Which solvable potential comes closest to a power-law potential?

In the continuum in three dimensions, H = −∇² + V(r) (ħ = 1, mass ½), with V(r) = r⁵. With n radial nodes, bound the levels (n = 0, ℓ = 1), (n = 1, ℓ = 0), (n = 0, ℓ = 2) and (n = 2, ℓ = 0) by pointwise comparison with solvable potentials. Errors, in brackets, are relative to the kinetic energy.

Bounds are rounded outwards (lower ones down, upper ones up). Errors and the gap come from the printed numbers.

Let U be V plus the centrifugal term. If U − W ≥ c everywhere, min–max puts each level above c plus W's level, and U − W ≤ c puts it below. Each c is proved in interval arithmetic, for rounded parameters. Only some of the forms tried are listed. On each side the last is the best, leaving aside any that barely improves on a simpler one. Errors are measured from the middle of the node count's interval.

For n = 0, ℓ = 1, U = r⁵ + 2/r², and a validated node count gives 7.847 < E < 7.848, with a kinetic energy near 5.61.
- The Coulomb form, W = s(s − 1)/r² − b/r, has the level −b²/(2n + 2s)². With s = 2 and b = 7.5: W = 2/r² − 7.5/r and U − W ≥ 8.411, tightest at r ≈ 1.1. Adding −(7.5/4)² ≈ −3.516 gives E ≥ 4.89 (53%).
- The oscillator form, W = s(s − 1)/r² + b²r², has the level b(4n + 2s + 1). With s = 2 and b = 1.93: W = 2/r² + 3.7249r² and U − W ≥ −2.916, tightest at r ≈ 1.1. Adding 1.93·5 ≈ 9.650 gives E ≥ 6.73 (20%).
- The shifted parabola form, W = b²(r − s)², has the level b(2n + 1) on the whole line, which only lowers it. With s = 0.973 and b = 4.44: W = 19.7136(r − 0.973)² and U − W ≥ 2.778, tightest at r ≈ 0.68 and 1.3. Adding 4.44·1 ≈ 4.440 gives E ≥ 7.21 (11%).
- From below, the search found no gain from moving s away from 2 in the Coulomb and oscillator forms.
- The trigonometric Rosen–Morse form, W = s(s − 1)α²/sin²(αr) − bα cot(αr), has the level −b²/(2n + 2s)² + α²(n + s)² inside a wall at π/α. With α = 1.5, s = 2.22 and b = 1.19: W = 6.0939/sin²(1.5r) − 1.785 cot(1.5r) and U − W ≤ −2.822, tightest at r ≈ 0.69 and 1.4. Adding 3.33² − (1.19/4.44)² ≈ 11.017 gives E ≤ 8.20 (6.3%).
The gap is 18%. This is how far the two best curves lie from U:
r | 0.44 | 0.71 | 1 | 1.3 | 1.7
probability inside r | 2% | 15% | 48% | 82% | 99%
shifted parabola, below | 1.97 | 0.01 | 0.21 | 0.01 | 1.69
trigonometric Rosen–Morse, above | 0.74 | 0.005 | 0.18 | 0.05 | 4.54

For n = 1, ℓ = 0, U = r⁵, and a validated node count gives 13.427 < E < 13.428, with a kinetic energy near 9.59.
- Shifted parabola, with s = 0.524 and b = 3.3: W = 10.89(r − 0.524)² and U − W ≥ −2.991, tightest at r ≈ 0 and 1.4. Adding 3.3·3 ≈ 9.900 gives E ≥ 6.90 (68%).
- Oscillator, with s = 1 and b = 2.21: W = 4.8841r² and U − W ≥ −4.58, tightest at r ≈ 1.3. Adding 2.21·7 ≈ 15.470 gives E ≥ 10.89 (26%).
- Trigonometric Rosen–Morse, with α = 1.6, s = 1.35 and b = 2.17: W = 1.2096/sin²(1.6r) − 3.472 cot(1.6r) and U − W ≤ 1.29, tightest at r ≈ 0.38 and 1.6. Adding 3.76² − (2.17/4.7)² ≈ 13.924 gives E ≤ 15.22 (19%).

For n = 0, ℓ = 2, U = r⁵ + 6/r², and a validated node count gives 12.213 < E < 12.214, with a kinetic energy near 8.72.
- Oscillator, with s = 3 and b = 2.24: W = 6/r² + 5.0176r² and U − W ≥ −4.791, tightest at r ≈ 1.3. Adding 2.24·7 ≈ 15.680 gives E ≥ 10.88 (15%).
- Shifted parabola, with s = 1.14 and b = 5.47: W = 29.9209(r − 1.14)² and U − W ≥ 6.227, tightest at r ≈ 0.83. Adding 5.47·1 ≈ 5.470 gives E ≥ 11.69 (6.0%).
- The Morse form, W = α²b²(e^(−2α(r − s)) − 2e^(−α(r − s))), has the level −α²(b − n − ½)² if b > n + ½, on the whole line, which only lowers it. With α = 0.09, s = 1.13 and b = 673: W = 3668.7249[e^(−0.18(r − 1.13)) − 2e^(−0.09(r − 1.13))] and U − W ≥ 3675.031, tightest at r ≈ 0.83 and 1.5. Adding −(0.09·672.5)² ≈ −3663.276 gives E ≥ 11.75 (5.3%).
- Trigonometric Rosen–Morse, with α = 1.3, s = 3.41 and b = 2.39: W = 13.888589/sin²(1.3r) − 3.107 cot(1.3r) and U − W ≤ −7.065, tightest at r ≈ 0.91 and 1.5. Adding 4.433² − (2.39/6.82)² ≈ 19.529 gives E ≤ 12.47 (2.9%).

For n = 2, ℓ = 0, U = r⁵, and a validated node count gives 25.53 < E < 25.54, with a kinetic energy near 18.2.
- Shifted parabola, with s = 0.608 and b = 4.13: W = 17.0569(r − 0.608)² and U − W ≥ −6.32, tightest at r ≈ 0 and 1.6. Adding 4.13·5 ≈ 20.65 gives E ≥ 14.3 (62%).
- Morse, with α = 0.59, s = 0.484 and b = 15.2: W = 80.425024[e^(−1.18(r − 0.484)) − 2e^(−0.59(r − 0.484))] and U − W ≥ 71.63, tightest at r ≈ 0 and 1.5. Adding −(0.59·12.7)² ≈ −56.15 gives E ≥ 15.4 (56%).
- Oscillator, with s = 1 and b = 2.69: W = 7.2361r² and U − W ≥ −8.82, tightest at r ≈ 1.4. Adding 2.69·11 ≈ 29.59 gives E ≥ 20.7 (27%).
- Trigonometric Rosen–Morse, with α = 1.5, s = 1.4 and b = 3.14: W = 1.26/sin²(1.5r) − 4.71 cot(1.5r) and U − W ≤ 3.15, tightest at r ≈ 0.33 and 1.7. Adding 5.1² − (3.14/6.8)² ≈ 25.80 gives E ≤ 29.0 (19%).

By these comparisons, the step from (n = 0, ℓ = 2) up to (n = 1, ℓ = 0) is between −1.6 and 3.5, which leaves their order open.